Eight spin-polarized electrons on Haldane's sphere at 2l = 26 with V₃ repulsion

N = 8 spin-polarized electrons share the 27 orbitals of one Landau level on a sphere, a finite shell with l = 13. That is the value 2l = (7/2) N − 2 of Jain's ν = 2/7 state. With n_m the number of pairs of angular momentum 2l − m (m odd), and Haldane's pseudopotentials V_m as coefficients,
H = n₃.
Bound the ground-state energy E.

Bounds are rounded outwards (lower ones down, upper ones up). Gaps come from the printed numbers.

The 13 numbers n_m ≥ 0 sum to 28. Spread evenly over the pair states they give 3.75, the mean energy of all 2,220,075 states. The occupations 110000000000011100011100000 of the L_z orbitals give E ≤ 1.37. An unrestricted determinant (0.1 s) gives E ≤ 0.51. The best vector in 46,029 occupation states (4 s) gives E ≤ 0.15. Gaps to the best upper bound are given as shares of the 3.60 gained below that mean.

Minimizing ⟨H⟩ over mean n_m, under conditions that every state obeys, bounds E from below. The rank-k density multipole has the square G_k = 8 + 2 Σ R_k(m) n_m ≥ 0, where the 6j symbol in R_k(m) = 27(−1)^m{13 13 26−m; 13 13 k} makes it a polynomial in x = (26 − m)(27 − m)/364 − 1: R₁ = x, R₂ = (1092 x² + 3 x − 364)/725.
The G_k with k ≤ 10 leave the bound at the trivial 0. So does the full linear program, which leaves a gap of 4.2%.

For cubic O, O†O + OO† has no three-body part, so it constrains the n_m too. Its positivity for O = a†a†a† (T1: 35 blocks up to 5×5, 60 ms) leaves the bound as it is. Adding O = a†a†a (T2: 39 blocks up to 13×13, 0.1 s) leaves the bound as it is. In all, 0.00 ≤ E ≤ 0.15. The lower bound doesn't even rule out a zero-energy state.

The mean n_m for m ≤ 19 at each optimum, and the structure factor from all the unrounded n_m (uncertified):
m | x | spread evenly | linear program | best trial
1 | 0.79 | 4.07 | 9.64 | 3.88
3 | 0.52 | 3.75 | 0 | 0.14
5 | 0.27 | 3.43 | 2.62 | 2.36
7 | 0.04 | 3.11 | 0 | 3.87
9 | −0.16 | 2.79 | 0 | 4.18
11 | −0.34 | 2.47 | 1.25 | 4.91
13 | −0.50 | 2.15 | 2.46 | 3.34
15 | −0.64 | 1.83 | 0 | 2.40
17 | −0.75 | 1.52 | 0.59 | 1.61
19 | −0.85 | 1.20 | 7.85 | 0.79
G_k/8 for k = 1, …, 12, linear program: 0, 3.63, 0, 0.85, 0, 0, 0, 0, 0.27, 1.64, 0, 1.83.
Best trial: 0.004, 0.13, 1.94, 0.89, 0.46, 0.53, 0.57, 0.65, 0.82, 1.00, 0.95, 0.93.

With the same H and other fluxes, these conditions give only E ≥ 0, and the upper bounds are 0.29 at 2l = 24, 0.17 at 2l = 25, 0.15 at 2l = 26 and 0.10 at 2l = 27.
The cusp E(25) + E(27) − 2E(26) lies between −0.30 and 0.27, which leaves its sign open.